Is there a bond in the 16rπ state of LiH³⁺?

An electron in ℝ³ has H = −½Δ − 3/r_A − 1/r_B in atomic units, with A and B fixed R apart. In ξ = (r_A+r_B)/R and η = (r_B−r_A)/R, the level that becomes 16r in the united atom, 16rπ, has axial angular momentum m = 1, 2 nodes in ξ and 12 nodes in η. With its energy E(R), does W = E + 3/R have a well, or dip under its limit at infinite R?

Bounds are rounded outwards (lower ones down, upper ones up), with the well's depth rounded down and distances after "good to" up. The percentage comes from the printed numbers.

The levels 4pπ, 5dπ, … differ only in η nodes and never cross. At large R the first 12 go to A's n = 4 to 14 and B's n = 4, so 16rπ ends at −1/50 on B (in a tie B's state is lower, as it feels the larger neighbour), with n = 5 and parabolic numbers n₁ = 2, n₂ = 1. There W ≈ −1/50 + 45/(2R²) + 675/R³ (uncertified), which repels at long range through the n = 5 state's dipole in the field of charge 3.

With E = −2p²/R², 2r_Ar_B(H−E) is the sum of X = −∂(ξ²−1)∂ + 1/(ξ²−1) + p²(ξ²−1) − 4Rξ on ξ > 1 and Y = −∂(1−η²)∂ + 1/(1−η²) + p²(1−η²) − 2Rη on |η| < 1. X's third eigenvalue α and Y's 13th β grow with p and cancel at the level, so 16rπ lies above a trial energy exactly when α + β > 0 there. On Laguerre and Legendre series, X and Y are diagonal plus a sum of squares. Dropping the squares beyond a cut gives exact floors under α and β, and zeroing the coefficients beyond it gives ceilings.
An uncertified scan of the curve suggests three distances, and their energies the trial value W = −0.014305, where p² = 1.5R + 0.0071525R²:
R = 120, p² ≈ 283.00: α ≥ −355 and β ≥ 365, so α + β ≥ 10.
R = 140, p² ≈ 350.19: α ≤ −416.62 and β ≤ 416.58, so α + β ≤ −0.04.
R = 160, p² ≈ 423.10: α ≥ −478.232 and β ≥ 478.259, so α + β ≥ 0.027.
So W is under −0.014305 at 140 but above it at 120 and 160, and has a minimum between. Shorter cuts at N Laguerre and L Legendre terms show how many that takes:
N | L | W(120) ≥ | W(140) ≤ | W(160) ≥ | well? | time
5 | 20 | −0.0191612 | −0.0124088 | −0.0300049 | undecided | 10 ms
5 | 23 | −0.0146794 | −0.0137091 | −0.0227292 | undecided | 10 ms
5 | 26 | −0.0140600 | −0.0141784 | −0.0172767 | undecided | 10 ms
6 | 29 | −0.0130504 | −0.0143036 | −0.0143721 | undecided | 10 ms
7 | 32 | −0.0129980 | −0.0143102 | −0.0143047 | yes | 10 ms
8 | 35 | −0.0129964 | −0.0143103 | −0.0143029 | yes | 20 ms

Closer triples narrow it. W(148) is at least 3.7×10⁻⁶ under W(146) and 3.9×10⁻⁶ under W(150). W(148) is at least 1.0×10⁻⁹ under W(147.8) and 7.5×10⁻⁸ under W(148.2). So a minimum lies within 0.2 of 148, where W ≤ −0.0143907.

Here are more enclosures along 16rπ. The kinetic energy T, and W's slope, which the virial theorem gives as −(W+T)/R from unrounded values, are uncertified.
R | E | W + 1/50 | T | slope
89 | [−0.04000, −0.03999] | [0.01370, 0.01372] | 0.0386 | −0.00036
120 | [−0.03800, −0.03799] | [0.00700, 0.00701] | 0.0263 | −0.00011
148 | [−0.03467, −0.03466] | [0.00560, 0.00562] | 0.0144 | 1.9×10⁻⁷
175 | [−0.03133, −0.03132] | [0.00581, 0.00583] | 0.0144 | −1.2×10⁻⁶
240 | [−0.02830, −0.02829] | [0.00420, 0.00421] | 0.0215 | −2.4×10⁻⁵
370 | [−0.02612, −0.02611] | [0.00198, 0.00200] | 0.0224 | −1.2×10⁻⁵

To cover the gaps between these points, note that the product RE falls as R grows, with slope −T. So a floor under E at R keeps W ≥ −0.0146 inwards as far as (RE + 3)/(−0.0146):
E(175) ≥ −0.03133 gives RW ≥ −2.48275, good to 170.1.
E(170.1) ≥ −0.03184 gives RW ≥ −2.415984, good to 165.5.
E(165.5) ≥ −0.03237 gives RW ≥ −2.357235, good to 161.5.
E(161.5) ≥ −0.03287 gives RW ≥ −2.308505, good to 158.2.
E(158.2) ≥ −0.03329 gives RW ≥ −2.266478, good to 155.3.
E(155.3) ≥ −0.03367 gives RW ≥ −2.228951, good to 152.7.
E(152.7) ≥ −0.03402 gives RW ≥ −2.194854, good to 150.4.
E(150.4) ≥ −0.03434 gives RW ≥ −2.164736, good to 148.3.
E(148.3) ≥ −0.03462 gives RW ≥ −2.134146, good to 146.2.
E(146.2) ≥ −0.03491 gives RW ≥ −2.103842, good to 144.1.
In all, 20 steps reach 0, the shortest 2.1 long at R = 150. W ≥ −0.01443 takes 50 steps (0.8 s). W ≥ −0.014396 takes 141 steps (2.1 s).

So the least W for R ≤ 175 is in [−0.014396, −0.0143907], a gap of 2.5% of the depth 0.000208 that comes next. Leaving the well outwards costs at least 0.000208 hartree, as W(175) ≥ −0.014182. Its bottom is at least 0.0056 above −1/50, so this well is only metastable.